The Ising ferromagnet in a field on a three-dimensional net with coordination 6 and 8, from its Lee–Yang zeros

The infinite net has sites A and B in each cell (r₁,r₂,r₃). The bonds are A–B, A–B(−1,0,0), A–B(0,−1,0), A–B(−1,−1,0), A–B(−1,0,−1), A–B(0,−1,−1), B–B(0,0,1) and their translates, where a bare letter means cell 0. Relative to all spins up, each bond of unlike spins has weight u = e^(−2βJ) = 3/4, and each down spin z = e^(−2βh) = 1/4. Bound p = lim (ln Z)/N per site.

Bounds, including that on the zeros' angle, are rounded outwards (lower ones down, upper ones up). Gaps come from the printed numbers.

By Lee and Yang all zeros lie at z = e^(iθ), so p is the mean of g(x) = ½ ln(9/16 + (1/4)x) over x = 2 − 2cos θ in [0, 4], and g's derivatives alternate in sign. The cluster expansion p = Σ bₖzᵏ gives cₖ = ⟨cos kθ⟩ = −k bₖ, and then ⟨x⟩ = 2 − 2c₁, ⟨x²⟩ = 6 − 8c₁ + 2c₂, and so on.

A cell has one site of coordination 6 and one site of coordination 8, seven bonds, two triangles and four four-rings. Expanding the density of down spins on Weitz's tree of self-avoiding walks gives, per cell of two sites:
2b₁ = u⁶ + u⁸, so c₁ ≈ −0.1390
2b₂ = (11/2)u¹² − 5u¹⁴ − (3/2)u¹⁶, so c₂ ≈ −0.07010
2b₃ = 17u¹⁶ − (44/3)u¹⁸ − 32u²⁰ + 27u²² + (10/3)u²⁴, so c₃ ≈ −0.05659
2b₄ = u¹⁸ + 39u²⁰ + 48u²² − (1637/4)u²⁴ + 382u²⁶ + (165/2)u²⁸ − 135u³⁰ − (35/4)u³², so c₄ ≈ −0.04222
2b₅ = 8u²² + 107u²⁴ + 438u²⁶ − 2349u²⁸ + (6286/5)u³⁰ + 3892u³² − 4382u³⁴ + 361u³⁶ + 643u³⁸ + (126/5)u⁴⁰, so c₅ ≈ −0.03545
2b₆ = 40u²⁶ + 432u²⁸ + 1738u³⁰ − (16503/2)u³² − 9627u³⁴ + (173044/3)u³⁶ − 53661u³⁸ − 12774u⁴⁰ + (103141/3)u⁴² − (13827/2)u⁴⁴ − 2968u⁴⁶ − 77u⁴⁸, so c₆ ≈ −0.02953

For k = 0, 1, …, the moments mₖ = ⟨xᵏ⟩ begin 1, 149297/65536, then about 6.97217, 23.4434, 82.4687, 297.896. The means of (4 − x)xᵏ begin 112847/65536, then about 2.14019, 4.44530, 11.3049, 31.9792. These means, and the rules and series below, use the unrounded cₖ.

A Gauss, Radau or Lobatto rule replaces the spectrum by a few weighted nodes with the same moments up to order K, fixing none, one or both ends of x's range as nodes. The others are the roots of a polynomial that is orthogonal under the weight which vanishes at those ends. The rule integrates a Hermite interpolant of g, whose remainder has one sign, so rules with a node at 0 give lower bounds and the others upper bounds.
K = 1: Lobatto gives 0.4305 g(0) + 0.5695 g(4) ≈ −0.124 + 0.127, so p ≥ 0.003.
   Gauss gives g(2.2781), so p ≤ 0.063.
K = 2: Radau gives 0.25566 g(0) + 0.74434 g(3.0605) ≈ −0.07355 + 0.10547, so p ≥ 0.0319.
   Radau gives 0.6245 g(1.243) + 0.3755 g(4) ≈ −0.0423 + 0.0838, so p ≤ 0.0415.
K = 3: Lobatto gives 0.17288 g(0) + 0.53584 g(2.0771) + 0.2913 g(4) ≈ −0.04973 + 0.02106 + 0.06500, so p ≥ 0.0363.
   Gauss, from the roots of x² − 4.24138x + 2.69008, gives 0.4415 g(0.7764) + 0.558542 g(3.46503) ≈ −0.06157 + 0.09965, so p ≤ 0.0381.
K = 4: Radau, from the roots of x² − 5.0928x + 5.2958, gives 0.1258 g(0) + 0.41325 g(1.4563) + 0.46096 g(3.6365) ≈ −0.03619 − 0.01576 + 0.08905, so p ≥ 0.03710.
   Radau, from the roots of x² − 3.237547x + 1.442398, gives 0.334361 g(0.533403) + 0.434318 g(2.70414) + 0.231321 g(4) ≈ −0.06062 + 0.04646 + 0.05162, so p ≤ 0.03746.

Gaps are relative to the last row's midpoint, p ≈ 0.0373.
K | p ≥ | p ≤ | gap/p
5 | 0.037256 | 0.037329 | 0.20%
6 | 0.037287 | 0.037304 | 0.046%
7 | 0.0372944 | 0.0372978 | 0.0091%
These rules and 7 exact moments took 3 s. The cluster expansion begins with about 0.03476 + 0.002191 + 0.0002947 + 4.123×10⁻⁵ ≈ 0.03729. Over a range of z, until the bounds grow wide, K = 7 gives:
z | p ≥ | p ≤
1/10 | 0.014275 | 0.014276
1/4 | 0.037294 | 0.037298
1/2 | 0.08121 | 0.08196
3/4 | 0.128 | 0.145

The magnetization is M = ⟨(15/16)/(9/16 + (1/4)x)⟩. That function's derivatives have the opposite signs, so the K = 7 rules swap sides and give 0.919505 ≤ M ≤ 0.919558. The lowest node of the upper rule for p, x = 0.2417, proves that zeros come within 0.497 radians of z = 1.